Two electrons in a double well, in one dimension

Two electrons (ħ = m = 1) move in the continuum on the whole line, in the potential v(x) = −4.5 exp(−(x + 1.25)²) − 4 exp(−(x − 1.25)²). They have the softened Coulomb repulsion w(r) = 1/√(r² + 1). E is the lowest singlet, and E′ the lowest triplet.

Bounds, including those on v, orbital energies and Onsager's cost, are rounded outwards (lower ones down, upper ones up). Gaps and the percentage recovered come from the printed numbers.

Cutting the line at ±5 with Neumann conditions can only lower E, and v ≥ −0.001 outside. With one or two electrons out there, their repulsion dropped and the rest bounded as below, the energy is at least −3.258 − 0.001 = −3.259 or −2 × 0.001 = −0.002. So a lower bound for |x| < 5 holds on the whole line, up to −3.259.

Inside the cuts, orbitals 1 to 3 have energies of at least −3.258, −2.819, −1.322. Dropping w gives E ≥ −2 × 3.258 = −6.516.

Onsager: w is positive definite, so the two electrons with countercharges 1.3 and 0.6 at −1.25 and 1.25 have energy ≥ 0, self-terms included. In place of their repulsion, v gains 1.3w(|x + 1.25|) + 0.6w(|x − 1.25|), at a cost of ½(2 + 1.3² + 0.6²)w(0) + 0.78w(2.5) ≤ 2.315. The new levels inside the cuts give E ≥ −2 × 1.895 − 2.315 = −6.105, recovering 56% of w's effect (about 0.733).

A preliminary trial state gives E ≤ −5.78. Bazley's inequality w ≥ P[P(w + c)⁻¹P]⁻¹P − c holds for any projection P and shift c > 0. If P keeps the orbital products with energy under the cutoff −5.78 + c, all others stay at or above −5.78, and a finite matrix gives the bound. For the orbitals (1,1) alone, ⟨w⟩ ≈ 0.825 would become 1/1.140 − 0.1 ≈ 0.777 at c = 0.1. The cutoff −5.68 keeps (1,1) and (1,2), where 1/(w + 0.1) ≈ [[1.140, −0.244], [−0.244, 1.869]]. From unrounded entries and orbital energies, H becomes [[−5.713, 0.118], [0.118, −5.626]], which gives −5.796. The final trial state's main configurations in the first eight orbitals have these uncertified weights.
orbitals | energy | in that matrix's lowest state | in the final trial state
(1,1) | −2 × 3.258 = −6.516 | 0.6732 | 0.6610
(1,2) | −3.258 − 2.819 = −6.077 | 0.3268 | 0.3236
(2,2) | −2 × 2.819 = −5.638 | left out | 0.0133
(1,3) | −3.258 − 1.322 = −4.580 | left out | 0.0012
(2,3) | −2.819 − 1.322 = −4.141 | left out | 0.0006
all others | – | under 0.0005 | 0.0003

Rayleigh–Ritz with walls at ±5 gives upper bounds, and gaps are relative to w's effect, 0.733.
c | cutoff | Neumann states | lower | upper | gap
0.1 | −5.68 | 2 | −5.796 | −5.766 | 4.1%
2 | −3.78 | 6 | −5.7836 | −5.7817 | 0.26%
5 | −0.78 | 22 | −5.78293 | −5.78276 | 0.023%
10 | 4.22 | 68 | −5.782889 | −5.782875 | 0.0019%
So −5.782889 ≤ E ≤ −5.782875. The trial state has ⟨w⟩ ≈ 0.574 and largest natural occupations 1.858, 0.141, under 0.001, under 0.001, with 1.35 and 0.65 electrons nearest to x = −1.25 and 1.25.

The same method encloses the other state.
state | bound without w (inside the cuts) | main orbitals and weight | lower | upper | minus E
lowest triplet | −6.077 | (1,2), over 99% | −5.6752278 | −5.6752232 | [0.1076472, 0.1076658]

Other repulsions give:
w | E | E′ − E
0.1/√(r² + 1) | [−6.43368, −6.43366] | [0.39796, 0.39799]
0.25/√(r² + 1) | [−6.31237, −6.31236] | [0.33742, 0.33744]
0.5/√(r² + 1) | [−6.11769, −6.11768] | [0.24339, 0.24341]
1.5/√(r² + 1) | [−5.53123, −5.53122] | [0.05227, 0.05229]